Four-photon Rabi model with a Kerr term: lowest level of a sector

A doublet (σz = ±1, σ₊ = σ₋† = |↑⟩⟨↓|) couples to an untruncated oscillator a. In units of a's quantum,
H = a†a + 1.5σz + 0.25a†²a² + 0.01(a⁴ + a†⁴)(σ₊ + σ₋).
Enclose the lowest energy E among the states that H connects to |0,↓⟩ (no quanta).

Bounds and percentage ranges are rounded outwards (lower ends down, upper ends up). Gaps, misses and percentage errors come from the printed numbers.

a⁴σ₊ annihilates |0,↓⟩, and a†⁴σ₊ and a†⁴σ₋ alternately generate |0,↓⟩, |4,↑⟩, |8,↓⟩, |12,↑⟩, |16,↓⟩, …. In this chain d(n) = ⟨n|H|n⟩ and β(n) = ⟨n−1|H|n⟩², counting sites from 0.
|8j,↓⟩: d(2j) = 8j − 1.5 + 0.25(8j)(8j−1) = 16j² + 6j − 1.5, β(2j) = 0.0001(8j)(8j−1)(8j−2)(8j−3).
|8j+4,↑⟩: d(2j+1) = (8j+4) + 1.5 + 0.25(8j+4)(8j+3) = 16j² + 22j + 8.5, β(2j+1) = 0.0001(8j+4)(8j+3)(8j+2)(8j+1).
Thus d = −1.5, 8.5, 20.5, 46.5, 74.5, 116.5, 160.5, 218.5, … and β = 0, 0.0024, 0.168, 1.188, 4.368, 11.628, 25.5024, 49.14, ….

For any weight q > 0, a link can lower the energy by at most qψ(n)² + (β/q)ψ(n−1)², by a completed square. So H ≥ diag R, with R(n) = d(n) − q(n) − β(n+1)/q(n+1) and q(0) = 0. The weights q(2j) = 0.2(8j)(8j−1) and q(2j+1) = 0.2(8j+4)(8j+3) give
R(2j) = 16j² + 6j − 1.5 − 0.2(8j)(8j−1) − 0.0005(8j+2)(8j+1) = 3.168j² + 7.588j − 1.501,
R(2j+1) = 16j² + 22j + 8.5 − 0.2(8j+4)(8j+3) − 0.0005(8j+6)(8j+5) = 3.168j² + 10.756j + 6.085.
So R = −1.501, 6.085, 9.255, 20.009, 26.347, … and E ≥ R(0) = −1.501.

Now keep sites 0 to 3 exact. Beyond site 3, R(n) ≥ R(4) = 26.347 ≥ x = −1.5004, so there the pivots of H − x, eliminated inwards by p(n) = d(n) − x − β(n+1)/p(n+1), are at least q(n). From q(4) = 48, rounding down:
p(3): 48.0004 − 4.368/48 → 47.9094
p(2): 22.0004 − 1.188/47.9094 → 21.9756
p(1): 10.0004 − 0.168/21.9756 → 9.9927
p(0): 0.0004 − 0.0024/9.9927 → 0.0001
All are positive, so E ≥ −1.5004. The state ψ = (200, −1) has Σψ² = 40001 and Σdψ² = −60000 + 8.5 = −59991.5, and the links subtract 2(200√0.0024) ≥ 19.5, so ⟨H⟩ ≤ (−59991.5 − 19.5)/40001 ≤ −1.5002.

The coupling lowers the level by S = d(0) − E ≈ 2.40e-4. Each row is a separate certificate, whose pivots keep more digits than the worked ones.
last site kept | lower (pivots) | upper (chain cut there) | gap/S | time
1 | −1.50024036 | −1.50023999 | 0.0015 | 4 ms
2 | −1.5002401781 | −1.5002401776 | 2.1e-6 | 6 ms
3 | −1.5002401779 | −1.5002401778 | 4.2e-7 | 6 ms

The bound −1.501 misses by 317% of S, of which 24% is ⟨R⟩ − R(0) and 76% the dropped squares. Uncertified, ⟨a†a⟩ ≈ 9.62e-5 and ⟨σz⟩ ≈ −1.000.

Second-order perturbation theory about site 0 gives −1.5 − 0.0024/10 ≈ −1.500240000000, which is too high by 0.074% of S. Fourth order adds (0.0024/10²)(0.0024/10 − 0.168/22) ≈ −0.000000177513, and the sum, −1.500240177513, is too high by 1.1e-4% to 1.7e-4% of S. Without the odd links (rotating-wave approximation) the lowest level is the unpaired |0,↓⟩, at −1.5, which is too high by 100% of S.

With the couplings scaled by λ, new round weights, and the miss and S taken from each row's upper bound:
λ | bound from the least R | E | its miss/S
0.25 | −1.5001000 | [−1.5000151, −1.5000149] | 571%
0.5 | −1.5002500 | [−1.5000601, −1.5000600] | 317%
1.5 | −1.502250 | [−1.500541, −1.500540] | 317%
2 | −1.504000 | [−1.500963, −1.500962] | 316%
3 | −1.50900 | [−1.50218, −1.50217] | 315%